Ground-state bootstrap of a circuit of four Josephson junctions on three islands

Superconducting islands 1, 2 and 3 and the ground, 0, are joined by the junctions 1–2, 1–3 (two pairs at a time), 2–3 (flux phase π) and 3–0 (two pairs at a time). A junction of the default area, 1, has capacitance C and Josephson energy 6, in units of e²/2C. A further capacitance C joins each of 1–0, 2–0 and 3–0. H = 4nᵀc⁻¹n + V, where c is the capacitance matrix in units of C, nⱼ = −i ∂/∂φⱼ counts Cooper pairs, with no cut-off, and
  V = −6 cos(φ₁ − φ₂) + 6 cos(φ₂ − φ₃) − 6 cos 2φ₃ − 6 cos(2φ₁ − 2φ₃).
Bound the ground energy E₀ on both sides.

Bounds are rounded outwards (lower ones down, upper ones up). Gaps and growth factors come from the printed numbers.

Here c = [3, −1, −1; −1, 3, −1; −1, −1, 4], so the charging energy is (11n₁² + 10n₁n₂ + 8n₁n₃ + 11n₂² + 8n₂n₃ + 8n₃²)/6. The ground state is invariant under (φ₁, φ₂, φ₃) → (−φ₁, −φ₂, −φ₃) and (φ₁, φ₂, φ₃) → (φ₁ + π, φ₂ + π, φ₃ + π). For an angle θ, write i[H, θ] = 2κm with [θ, m] = i, and V′ = i[m, V]. The stationarity of m sin tθ is the recursion 2κt⟨m cos tθ m⟩ = ⟨V′ sin tθ⟩ − ½κt³⟨cos tθ⟩. For instance, at t = 1:
  θ = 2φ₁ − 2φ₃: κ = 22/3, m = (7n₁ + n₂ − 4n₃)/22, V′ = (18 sin(φ₁ − φ₂) − 15 sin(φ₂ − φ₃) − 24 sin 2φ₃ + 66 sin(2φ₁ − 2φ₃))/11
    ⟨m cos θ m⟩ = (198 + 72⟨cos 2φ₁⟩ − 242⟨cos(2φ₁ − 2φ₃)⟩ − 45⟨cos(2φ₁ − φ₂ − φ₃)⟩ + 54⟨cos(φ₁ + φ₂ − 2φ₃)⟩ − 54⟨cos(3φ₁ − φ₂ − 2φ₃)⟩ + 45⟨cos(2φ₁ + φ₂ − 3φ₃)⟩ − 72⟨cos(2φ₁ − 4φ₃)⟩ − 198⟨cos(4φ₁ − 4φ₃)⟩)/968
  θ = φ₁ − φ₂: κ = 2, m = 0.5n₁ − 0.5n₂, V′ = 6 sin(φ₁ − φ₂) + 3 sin(φ₂ − φ₃) + 6 sin(2φ₁ − 2φ₃)
    ⟨m cos θ m⟩ = 0.75 − 0.375⟨cos(φ₁ − φ₃)⟩ − 0.25⟨cos(φ₁ − φ₂)⟩ − 0.75⟨cos(2φ₁ − 2φ₂)⟩ + 0.75⟨cos(φ₁ + φ₂ − 2φ₃)⟩ + 0.375⟨cos(φ₁ − 2φ₂ + φ₃)⟩ − 0.75⟨cos(3φ₁ − φ₂ − 2φ₃)⟩

For a real periodic F, H is the local energy ε = (H exp F)/exp F plus a positive form in the operators ∂ⱼ − ∂ⱼF. Take
  F = 1.1 cos(φ₁ − φ₂) − 0.8 cos(φ₂ − φ₃) + 0.6 cos 2φ₃ + 0.4 cos(2φ₁ − 2φ₃)
  ∂₁F = −1.1 sin(φ₁ − φ₂) − 0.8 sin(2φ₁ − 2φ₃)
  ∂₂F = 1.1 sin(φ₁ − φ₂) + 0.8 sin(φ₂ − φ₃)
  ∂₃F = −0.8 sin(φ₂ − φ₃) − 1.2 sin 2φ₃ + 0.8 sin(2φ₁ − 2φ₃)
  ε = (−1003 − 192 cos 2φ₁ + 264 cos(φ₁ − φ₃) − 1140 cos(φ₁ − φ₂) + 192 cos(φ₂ + φ₃) + 1360 cos(φ₂ − φ₃) − 840 cos 2φ₃ − 920 cos(2φ₁ − 2φ₃) + 160 cos(2φ₁ − φ₂ − φ₃) + 363 cos(2φ₁ − 2φ₂) − 264 cos(φ₁ + φ₂ − 2φ₃) − 264 cos(φ₁ − 2φ₂ + φ₃) + 176 cos(2φ₂ − 2φ₃) − 192 cos(φ₂ − 3φ₃) + 288 cos 4φ₃ + 264 cos(3φ₁ − φ₂ − 2φ₃) − 160 cos(2φ₁ + φ₂ − 3φ₃) + 192 cos(2φ₁ − 4φ₃) + 176 cos(4φ₁ − 4φ₃))/300
A sum of squares proves ε ≥ −15.5, so E₀ ≥ −15.5.

At level L, an operator O combines products of up to L of V's exponentials, and of up to L − 1 with one nⱼ. Every state has ⟨O†O⟩ ≥ 0, and the ground state is stationary and has ⟨O†[H, O]⟩ ≥ 0 too. The least and greatest ⟨H⟩ that they allow bound E₀, by exactly checked semidefinite duals. The gap is from the lower bound to the best trial energy, relative to the zero-point energy, E₀ − min V ≈ 10.7.

L | operators | lower, from ⟨O†O⟩ alone | lower | upper | gap | seconds
1 | 12 | −14.65 | −14.31 | none | 0.096 | 0.1
2 | 68 | −13.350 | −13.304 | −3.34 | 0.0016 | 11

Trial states give E₀ ≤ −10.94 (a product state) and E₀ ≤ −13.287 (all |nⱼ| ≤ 13). With constraints left out at level 2:

restriction | lower | distance from the best trial energy grows by
no exponential multiplies an nⱼ | −13.42 | ×7.8
no product of two exponentials | −13.42 | ×7.8
no new operator uses 2φ₁ − 2φ₃ | −13.314 | ×1.6

The constraints bound other means too. The last two columns are uncertified.

mean of | certified at level 2, with ⟨H⟩ ≤ the trial energy | an optimum of ⟨O†O⟩ ≥ 0 at level 1 | product state
cos(φ₁ − φ₂) | [0.8431, 0.8479] | 0.84 | 0.76
cos(2φ₁ − 2φ₃) | [0.6373, 0.6433] | 0.67 | 0.47
cos(φ₂ − φ₃) | [−0.8564, −0.8516] | −0.85 | −0.80
cos 2φ₃ | [0.650, 0.682] | 0.69 | 0.76

The harmonic approximation min V + ½Σω, with min V ≈ −24 and ω ≈ 5.21, 7.15, 10.95, gives −12.345, which is provably too high.